Ground-state bootstrap of a double well coupled to two harmonic modes

On the whole of ℝ³, with ħ = 1, H = ½(p_x² + p_y² + p_z²) + V and
  V = 0.25(x² − 1)² − 0.25x + 0.25y² + x²y² + 0.5(z − x²/2)².
Bound the ground energy E₀ on both sides.

Bounds, including derived ones, are rounded outwards (lower ones down, upper ones up). Widths and growth factors come from the printed numbers, and keep two significant digits.

Expanded, V = 0.375x⁴ + x²y² − 0.5x²z − 0.5x² + 0.25y² + 0.5z² − 0.25x + 0.25. The ground state is invariant under y → −y. The partial derivatives of V are
  V_x = 1.5x³ + 2xy² − xz − x − 0.25
  V_y = 2x²y + 0.5y
  V_z = −0.5x² + z
Stationarity, ⟨[H, O]⟩ = 0, gives
  O = xp_x: ⟨p_x²⟩ = 1.5⟨x⁴⟩ + 2⟨x²y²⟩ − ⟨x²z⟩ − ⟨x²⟩ − 0.25⟨x⟩
  O = yp_y: ⟨p_y²⟩ = 2⟨x²y²⟩ + 0.5⟨y²⟩
  O = zp_z: ⟨p_z²⟩ = −0.5⟨x²z⟩ + ⟨z²⟩
  O = p_x: 1.5⟨x³⟩ + 2⟨xy²⟩ − ⟨xz⟩ − ⟨x⟩ − 0.25 = 0
  O = p_z: −0.5⟨x²⟩ + ⟨z⟩ = 0
So E₀ = ⟨ε⟩, with ε = 1.125x⁴ + 3x²y² − 1.25x²z − x² + 0.5y² + z² − 0.375x + 0.25.

Every state has ⟨O†O⟩ ≥ 0, and the ground state also has ⟨O†[H, O]⟩ ≥ 0, as O cannot lower its energy. For O = ∂_x + W, with a polynomial W, these are ⟨P⟩ ≥ 0 and ⟨N⟩ ≥ 0, where
  P = xV_x + W² − W_x, N = ½V_xx − 2WV_x + 0.5|∇W|², and likewise in the other variables.

From below:
  O = ∂_x − 0.2 + 0.4x + 0.2x²: P₁ = 1.54x⁴ + 2x²y² + 0.16x³ − x²z − 0.92x² − 0.81x − 0.36
  O = ∂_y + 0.7y + 0.2xy: P₂ = 2.04x²y² + 0.28xy² + 0.99y² − 0.2x − 0.7
  O = ∂_z + z − 0.5x²: P₃ = 0.25x⁴ − 1.5x²z + 2z² − 1
  ε − 0.5P₁ − 0.5P₂ − 0.5P₃ = 0.23x⁴ + 0.98x²y² − 0.08x³ − 0.14xy² − 0.54x² + 0.005y² + 0.13x + 1.28
This equals 0.9 + 0.005(−14xy + y)² + vᵀGv, where the positive pivots of G's Gaussian elimination show that it is a sum of squares:
  v = (x², x, 1), G = [0.23, −0.04, −0.28; −0.04, 0.02, 0.065; −0.28, 0.065, 0.38], pivots ≈ 0.23, 0.013, 0.019
Hence E₀ ≥ 0.9.

Give weight 1 to x and y and weight 2 to z and each momentum. Both conditions, for all O up to a total weight, and stationarity, for products of two such O, form a semidefinite program in the moments. Its least and greatest ⟨H⟩ bound E₀, and its duals are checked exactly. The width between the bounds is relative to the zero-point energy, E₀ − min V ≈ 1.78.

constraints | free moments | lower | upper | width | seconds
⟨V⟩ with position moments only | 13 | −0.2641 | none | — | 0.04
weight 2, without ⟨O†[H, O]⟩ ≥ 0 | 11 | 0.96 | none | — | 0.05
weight 2 (10 operators) | 14 | 0.96 | 2.54 | 0.89 | 0.08
weight 3 (22 operators) | 39 | 1.5118 | 1.603 | 0.051 | 0.2
weight 4 (49 operators) | 78 | 1.519998 | 1.52073 | 4.1×10⁻⁴ | 2
weight 5 (91 operators) | 163 | 1.52004219 | 1.5200449 | 1.5×10⁻⁶ | 16
weight 6 (168 operators) | 268 | 1.52004256 | 1.52004258 | 1.1×10⁻⁸ | 200

Trial states give E₀ ≤ 1.556 (Hartree product) and E₀ ≤ 1.52004258 (24 oscillator states a variable). The bootstrap's upper bound passes the first at weight 4.

With constraints left out at weight 4, each bound's distance from the opposite end of the best interval, [1.52004256, 1.52004258], grows by the factor in brackets:

restriction | lower | upper
momenta appear in no product | 1.504 (×360) | 2.21 (×1000)
no O above weight 2 mixes variables | 1.484 (×810) | 1.68 (×230)
no O above weight 2 mixes three variables | 1.519990 (×1.2) | 1.5215 (×2.1)
⟨O†[H, O]⟩ ≥ 0 only to weight 3, stationarity kept | 1.5153 (×110) | 1.597 (×110)
no O of weight 4 acts on x | 1.5155 (×100) | 1.580 (×87)

The same constraints bound other means. The further columns are uncertified.

mean of | certified at weight 4 | a loose optimum at weight 2, without ⟨O†[H, O]⟩ ≥ 0 | Hartree product state
x | [0.2206, 0.2225] | 0.059 | 0.19
z | [0.25189, 0.25233] | 0.59 | 0.23
x² | [0.50379, 0.50465] | 1.17 | 0.46
y² | [0.4443, 0.4455] | 0.70 | 0.42
z² | [0.58479, 0.58503] | 0.85 | 0.55
x²y² | [0.17939, 0.18004] | 0.0024 | 0.19
y²z² | [0.25211, 0.25269] | not fixed | 0.23
xz | [0.09326, 0.09385] | 0.082 | 0.044
x⁴ | [0.6657, 0.6674] | 1.40 | 0.56

O = y − 0.05xy − 0.05yz − 0.1x²y + 0.02y³ has zero mean, ⟨O[H, O]⟩ ≤ 0.465 and ⟨O²⟩ ≥ 0.4196, so E₁ − E₀ ≤ 1.109 (diagonalization gives 0.916). The variance of y is at least 0.444, so the dipole sum rule makes its polarizability at least 4 × 0.444² ≥ 0.788. The harmonic approximation min V + ½Σω, with min V ≈ −0.264 and ω ≈ 0.79, 1.72, 2.07, gives 2.026, which is provably too high.